Gap of an XYZ ferromagnet at its factorizing field on the checkerboard lattice

Spins ½ sit on the checkerboard lattice (each site has 4 axial bonds and 2 diagonal bonds). H sums a term h over the bonds: P + 3Q, where P projects on 3|↑↑⟩ − 5|↓↓⟩ and Q on the singlet. Bound the least nonzero level Δ in the limit of large tori.

All bounds are rounded outwards (lower ones down, upper ones up). The percentage width comes from the printed bounds.

In Pauli matrices, h = 1 − (33/34)XX′ − (9/17)YY′ − (1/2)ZZ′ − (2/17)(Z + Z′). The two uniform products of |↑⟩ ± (√15/5)|↓⟩ have zero energy, and overlap by 1/4 per site.

Upper bounds. Call one ground state's spin 0 and the orthogonal spin 1. Then h gives 01 the energy 33/17 and 11 the energy 2/17, with amplitude −18/17 for 01 ↔ 10 and −√15/17 for 01 ↔ 11. Waves of a few flips become orthogonal to both ground states on large tori. One flip spread evenly over all sites costs 6 × 15/17 = 90/17. The normalized uniform waves of one flip, two on axial bonds and two on diagonal bonds have the matrix [[90/17,−2√30/17,−2√15/17], [−2√30/17,296/17,−36√2/17], [−2√15/17,−36√2/17,332/17]], whose lowest level gives Δ ≤ 5.24. Bloch waves of all configurations within 1, 2 moves of one flip (8, 46 per cell, 0.05 s) give 5.24, 5.23, and 99.1% of the best one's weight is on single flips. Allowing up to 4 moves gains nothing in the first 3 digits.

Lower bounds come from H² ≥ γH. In H², products of disjoint bonds are ≥ 0, and adjacent ones obey {h,h′} ≥ −c(h + h′), with c set by the worse parity sector of three spins:
on ↓↑↑, ↑↓↑, ↑↑↓, ↓↓↓: h + h′ = [[60,−51,0,−15], [−51,102,−51,0], [0,−51,60,−15], [−15,0,−15,50]]/34, {h,h′} = [[459,−1530,1413,−570], [−1530,2601,−1530,765], [1413,−1530,459,−570], [−570,765,−570,625]]/578, c = 159/170
Also h ≤ h² ≤ 3h. So each bond is left with γ = 1 − 10 × 159/170 ≈ −8.4, which proves nothing.

Knabe's argument squares the star of bonds at each site, which counts each adjacent pair once and each h² twice. The star of 6 has gap ≥ 1.244. Then each bond is left with γ = 1.244 + 1.244 − 3 ≈ −0.51, which proves nothing.
The triangles of bonds have gap 26/17. Square each instead, correct the count of h², and pay c for the adjacent pairs left over. Then each bond is left with γ = 2 × 26/17 − 3 − 6 × 159/170 ≈ −5.6, which proves nothing.

A semidefinite program instead splits H² − γH, sharing out its nearby products and each P and Q among clusters so that every cluster's operator is ≥ 0:
clusters added | shapes so far | unknown weights | Δ ≥ | seconds
three connected sites | 5 | 14 | 0.570 | 0.03
a site with its neighbours and all their mutual bonds | 6 | 44 | 3.33 | 0.2
loops of 3, 4 and 8 sites | 8 | 58 | 4.40 | 0.9
all connected sets of 4 | 23 | 198 | 4.40 | 1
all connected sets of 5 | 78 | 1101 | 5.01 | 5
Without the products of disjoint bonds, the last row would give 2.42.

So 5.01 ≤ Δ ≤ 5.23, a width of 4.2% of the upper bound.